Bose–Bose mixture on the Laves graph at filling 1/4 + 1/4

Each site of the infinite Laves graph (the cubic (10,3)-a net) holds any number of bosons a and b, with n = n_a + n_b. A site has 3 neighbours.
H = −Σ_⟨ij⟩ K_ij + Σ u_i, with K_ij = a_i†a_j + ½b_i†b_j + h.c. and u = 10n_a(n_a − 1) + 10n_b(n_b − 1) + 40n_a n_b.
Bound e, the lowest energy per site at mean density ⟨n_a⟩ = 1/4 and ⟨n_b⟩ = 1/4.

Bounds and percentage ranges are rounded outwards (lower ends down, upper ends up). Gaps and other percentages come from the printed numbers.

Anderson's bound writes H as a sum of overlapping cluster Hamiltonians h, each at least its lowest level. A chemical potential handles the density: replacing u by v = u + 0.8n_a − 0.7n_b shifts e by 0.025. Each h conserves N = Σ n, so small N can be diagonalized (levels at or near the minimum are rounded down, to certified floors). For the tail of large N, h is bounded by a sum of one-site floors, since K_ij ≤ κ_i + κ_j with κ = n_a + ½n_b, and minimizing over the composition gives u ≥ 10n² − 10n. Of the coefficients of n_a and n_b, the lower is used for n.
A bond has h = −K₁₂ + (1/3)(v₁ + v₂). On |a, b⟩, |ab, 0⟩ (symmetrized) it is [1/30, −3/2; −3/2, 401/30]. For N = 0…2 the lowest levels, with their (N_a, N_b), are 0, −0.7334 (1, 0), −0.613 (0, 2). For whole n the floor is (10/3)n² − (61/15)n ≥ 5n − 86/15 on each end, so h ≥ 5N − 172/15, which is at least 3.5333 from N = 3 on. So e ≥ −0.025 + 3/2 × (−0.7334) ≥ −1.126.

For the star of bonds around a site, let h be 0.53u + 0.46n_a + 0.03n_b at the centre, plus the mean of 0.47u + 0.63n_a − 0.12n_b − 1.5K over its 3 neighbours. For N = 0…4 the lowest levels, with their (N_a, N_b), are 0, −0.54 (1, 0), −0.5789 (0, 2), −0.577 (0, 3), −0.245 (0, 4). For whole n the floor is 5.3n² − 6.34n ≥ 3n − 4.04 on the centre and (47/30)n² − (557/300)n ≥ 3n − 517/150 on each of 3 tips, so h ≥ 3N − 14.38, which is at least 0.62 from N = 5 on. The stars add up to H with u replaced by u + 1.09n_a − 0.09n_b, so e ≥ −0.25 − 0.5789 ≥ −0.829.

Trial states bound e from above. The best Gutzwiller product of one-site states that was found without phase separation has probabilities P(0), P(1), … ≈ 0.502, 0.496, 0.002, <0.001, … with |⟨a⟩| = 0.39 and |⟨b⟩| = 0.38. From its unrounded amplitudes, on-site energy 0.052 and hopping −0.666 give e ≤ −0.614. Products of clusters of 2 sites, holding 1/3 of the bonds, give −0.637. Those of 4 sites, holding 1/2 of the bonds, give −0.650. Separating the species, each at density 1/2, in a cluster product, gives 1/2 × (−0.9107) + 1/2 × (−0.4273), or e ≤ −0.669.

In the table, a cluster's bonds first have equal weights within a class, each with its share of its ends. Then each u, n_a, n_b and bond gets its own weight. The chemical potential is optimized for every entry. Sectors up to the listed N are certified one by one, on symmetric states, which hold the lowest level by Perron–Frobenius. A double star is a bond and every bond that touches it. Gaps from the reweighted bounds to −0.669 are relative to T = 0.738, the size of the hopping energy in the phase-separated state.
clusters | sites | N ≤ | states in the largest sector | e ≥ (equal) | e ≥ (reweighted) | gap | seconds
bonds | 2 | 18 | 50 | −1.126 | −1.126 | 62% | 0.7
pairs of adjacent bonds | 3 | 5 | 32 | −0.894 | −0.884 | 29% | 0.2
stars | 4 | 6 | 86 | −0.831 | −0.829 | 22% | 0.3
double stars | 6 | 9 | 4924 | −0.795 | −0.783 | 15% | 6

Once averaged over the lattice's symmetries, a state has the same ⟨n⟩, ⟨u⟩ and ⟨K⟩ throughout each class, and reweighting exploits that. The optimum of the equally weighted double stars has these uncertified averages:
part | averages | its best share of the class's u or K
α: 2 sites of degree 3 | ⟨n⟩ = 0.50, ⟨u⟩ = 0.062 | 0.67
β: 4 sites of degree 1 | ⟨n⟩ = 0.50, ⟨u⟩ = 0.058 | 0.33
1 bond α–α | ⟨K⟩ = 0.47 | 0.33
4 bonds α–β | ⟨K⟩ = 0.60 | 0.67
After reweighting, ⟨u⟩ = 0.060 on sites and ⟨K⟩ = 0.56 on bonds. Leaving the weights of n, of u or of the bonds unoptimized gives −0.785, −0.784 or −0.795. With all weights free, also making equivalent sites agree on every P(n) up to n = 4 adds nothing visible. At the reweighted optimum (−0.783) the 6-site cluster has N = 2, 3 and 4 with weights 0.13, 0.74 and 0.13. Thus −0.783 ≤ e ≤ −0.669, and the Gutzwiller bound is too high by 7.4% to 23% of T.

With the hopping scaled by s, using reweighted stars:
s | e ≥ | Gutzwiller e ≤
1/4 | −0.194 | −0.143
1/2 | −0.397 | −0.294
3/4 | −0.609 | −0.450
5/4 | −1.055 | −0.784
3/2 | −1.287 | −0.960
2 | −1.764 | −1.329
As e is concave in s, the true hopping energy at s = 1 is at least (−1.764 + 0.669)/1 = −1.095 and at most (−0.669 + 0.194)/0.75 < −0.633.